Certified bond orders and spin densities of a seven-site cluster with 12 bonds in the extended Hubbard model

The seven sites have one orbital each, and the 12 bonds are 1–2–…–7, 1–3, 1–7, 2–7, 3–7, 4–6 and 5–7. The Hamiltonian is H = −t Σ hᵢⱼ + U Σ nᵢ↑nᵢ↓ + V Σ (nᵢ − 1)(nⱼ − 1), where hᵢⱼ = Σσ (c†ᵢσ cⱼσ + h.c.) hops along a bond. Here t = −1, U = 4 and V = 2 on the bonds, so energies are in units of |t|.

Consider the lowest state of this finite lattice model with nine electrons and total spin S = Sᶻ = 1/2, or the equal mixture if there are several. We bound its expectation values of 12 local operators X, such as h₃₇, Sᶻ₇, n₇↑n₇↓ and S₅·S₆. A bond's order is ⟨hᵢⱼ⟩/2.

Bounds are rounded outwards (lower ones down, upper ones up, after a tiny safety margin that can shift even round values). Ratios and percentages come from the printed numbers.

The one-electron levels are −2.179, −1.242, −1 (twice), 0.119, 1.748 and 3.555, so nine free electrons leave an open shell, with one in the orbital at 0.119. Site by site, the frontier orbital is (0.07, 0.07, −0.51, −0.65, 0.22, 0.22, 0.46) at 0.119. A Lanczos vector of spin 1/2 over 735 determinants shows that the lowest doublet has ⟨H⟩ ≤ −0.9426, against −0.5424 for the best determinant found, a correlation energy of 0.4002. So that doublet's ⟨X⟩ lies between the least and greatest values over all moments that obey its ceiling on ⟨H⟩, make ⟨A†B⟩ a positive semidefinite matrix, and have ⟨A†Z⟩ = 0 for Z = Σnᵢ − 9 and the total Sᶻ − 1/2 and S⁺. They are also invariant under the four permutations of the sites that preserve H. A and B run over 1, cᵢσ, nᵢ, nᵢ↑nᵢ↓, cᵢ↑cᵢ↓ and the spins Sᵢ and the families below, together with adjoints, spin-rotated images and i ↔ j.

level | added | moments | ⟨H⟩ ≥ | room under the ceiling | room/correlation energy | seconds for all X
1 | nᵢ↓cᵢ↑ on the 7 sites | 233 | −3.0039 | 2.0613 | 515% | 2.1
2 | c†c and cc on all 21 pairs (the D, Q and G conditions) | 869 | −0.9965 | 0.0539 | 13% | 42
3 | Sᶻᵢcⱼ↑ + S⁻ᵢcⱼ↓ on the 12 bonds; nᵢcⱼ↑ on the 12 bonds | 1615 | −0.9776 | 0.0350 | 8.7% | 110
4 | stationarity conditions, ⟨[H, A†B]⟩ = 0, true of any eigenstate, for A and B of the form cᵢ↑ or nᵢ↓cᵢ↑ | 1649 | −0.9767 | 0.0341 | 8.5% | 100

Each end of each interval on ⟨X⟩ has its own verified certificate.

X | free electrons | level 1 | level 2 | level 3 | level 4 | symmetry-averaged trial state
h₁₂ | −1.175 | [−1.88, 0.66] | [−1.26, −0.94] | [−1.227, −0.979] | [−1.134, −1.059] | −1.105
h₁₃ | −0.962 | [−1.42, 0.44] | [−1.12, −0.78] | [−1.088, −0.823] | [−1.019, −0.907] | −0.976
h₁₇ | −0.878 | [−1.42, 0.46] | [−0.97, −0.61] | [−0.940, −0.650] | [−0.849, −0.742] | −0.803
h₃₇ | −0.452 | [−1.91, 1.12] | [−0.50, −0.11] | [−0.457, −0.149] | [−0.360, −0.253] | −0.295
h₅₆ | −1.408 | [−1.95, 0.38] | [−1.36, −0.98] | [−1.327, −1.029] | [−1.233, −1.128] | −1.188
h₃₇ − h₅₆ | 0.956 | [−1.60, 2.38] | [0.58, 1.15] | [0.649, 1.097] | [0.795, 0.959] | 0.893
Sᶻ₅ | 0.024 | [−0.20, 0.34] | [−0.037, 0.016] | [−0.0340, 0.0080] | [−0.0235, −0.0030] | −0.0162
Sᶻ₇ | 0.104 | [−0.24, 0.49] | [0.096, 0.269] | [0.116, 0.256] | [0.156, 0.216] | 0.191
n₁↑n₁↓ | 0.499 | [0.02, 0.89] | [0.417, 0.553] | [0.4332, 0.5409] | [0.4731, 0.5030] | 0.4903
n₇↑n₇↓ | 0.396 | [−0.01, 0.85] | [0.08, 0.30] | [0.103, 0.266] | [0.143, 0.215] | 0.175
S₃·S₇ | 0.002 | [−0.67, 0.67] | [−0.013, 0.088] | [0.003, 0.078] | [0.014, 0.068] | 0.046
S₅·S₆ | −0.185 | [−0.70, 0.70] | [−0.261, −0.112] | [−0.240, −0.119] | [−0.198, −0.144] | −0.173

Level 2 proves that ⟨h₃₇⟩ > ⟨h₅₆⟩ and that the interaction lowers ⟨n₇↑n₇↓⟩. Level 4 proves that the spin density on site 5 is negative. No level proves that the interaction raises ⟨S₅·S₆⟩, as in the trial state. Subtracting level 4's intervals of h₃₇ and h₅₆ would give [0.768, 0.980], 1.29 times as wide as bounding the difference itself. Stationarity narrows the intervals by 28% for S₃·S₇ up to 72% for n₁↑n₁↓.

A worse trial state raises the ceiling. At level 3 the interval for h₅₆ then grows like this:

ceiling raised by | room | interval | width/√room
0 | 0.0350 | [−1.327, −1.029] | 1.6
0.03 | 0.0650 | [−1.378, −0.972] | 1.6
0.1 | 0.1350 | [−1.460, −0.876] | 1.6
0.5 | 0.5350 | [−1.696, −0.554] | 1.6

From the first row to the third, the width goes as the room to the power 0.50, near the ½ expected if the least energy at fixed ⟨X⟩ is quadratic in ⟨X⟩.